Ground state of 16 particles with the Riesz repulsion 1/r² in a 3D harmonic trap

16 identical classical particles move in 3 dimensions, each with the energy U = ρ²/2 at distance ρ from the centre. Each of the 120 pairs adds v = 1/r², with r the straight-line distance. Enclose the lowest energy E₀ over all configurations.

Bounds, including the cost of any other n, are rounded outwards (lower ones down, upper ones up). Gaps come from the printed bounds.

The tangent in r² at r = 2.38 gives v ≥ 0.35308 − 0.031167r² (rounded outwards). As Σ_pairs r² ≤ 16 Σρ², each particle is left with U − 0.498672ρ² ≥ 0, and E₀ ≥ 42.36.

The best of 600 numerical descents (point group D3), with its particles grouped by ρ, and with distances and energies from the unrounded positions:
particles | ρ | nearest r | ΣU | Σv within
1 | 0 | 1.79 | 0 | 0
15 | 1.79 to 1.83 | 1.53 to 1.71 | 24.871 | 20.347
Pairs between rows add 4.525. The total, verified and rounded up, gives E₀ ≤ 49.743.

Let K(x, x′) = Σ_m K_m(ρ, ρ′) P_m(cos γ), with Legendre polynomials of the angle γ at the centre. If each K_m is a positive semidefinite form in a few functions of ρ, then Σ_ij K, with i = j included, is a sum of squares. Subtracting it and sharing the one-body terms among the pairs gives E₀ ≥ 120 min [v − 2K(x, x′) + W(x) + W(x′)] with W = [U − K(x, x)]/15. With functions adapted to the trial configuration above, a semidefinite program picks K at sampled positions, and the minimum is then bounded rigorously on small cells, and far out by the growth of U. Its dual, the relaxed optimum, is a pair distribution that no configuration need have. The table gives its (uncertified) particle count and mean ρ in zones cut midway between the rows above. Gaps are relative to 16a|v′(a)| = 12.0, with a = 1.63 the median nearest distance.
functions for m = 0, 1, … | relaxed optimum | lower bound | gap | seconds
3 1 1 | 0.89 at 0.31, 15.11 at 1.66 | 45.02 | 39% | 6.5
4 2 1 1 1 | 0.1 at 0.75, 15.9 at 1.67 | 48.05 | 14% | 6.5
4 3 2 2 1 1 1 | 1 at 0.05, 15 at 1.81 | 49.567 | 1.5% | 7.3
5 4 3 3 2 2 1 1 | 1.01 at 0.02, 14.99 at 1.82 | 49.628 | 0.96% | 8.5
6 4 4 3 3 2 2 1 1 1 1 0 1 | 1 at 0.01, 15 at 1.82 | 49.653 | 0.75% | 6.7

A harmonic costs nothing on a thin shell where its own sum vanishes. On the trial's largest row, the unrounded angles give Σ_ij P_m(cos γ) = 0, 0.05, 0.1, 0.41, 0.004, 22.15, 59.22, 6.2, 1.63, 5.22, 10.58, 18.42 for m = 1 to 12. Of the best kernel's gap of 0.090 (with shares from unrounded values), 32% is the trial's Σ_ij K, led by m = 4 (16%), m = 3 (8%) and m = 2 (6%). Passing from sampled positions to whole cells loses 4%, and the rest is pairs above the minimum.

The number n of particles with ρ < 0.875 is 1 in the trial and 1 in the best kernel's relaxed optimum. Once n is fixed, pairs with two, one or no particles there can have separate minima. For n = 1 a new kernel gives 15 × 0.417949 + 105 × 0.413179 ≥ 49.653. One more kernel is made for n = 0 and one for n = 2 to 16 together (26 s in all), and each n takes the best bound from any kernel, the earlier ones included:
n | E, at least
0 | 49.980
1 | 49.653
2 | 49.891
3 | 50.162
4 to 16 | 50.423
Every ground state thus has n = 1, and any other n costs at least 0.14 more. In all, 49.653 ≤ E₀ ≤ 49.743, a gap of 0.75% against the tangent's 62%.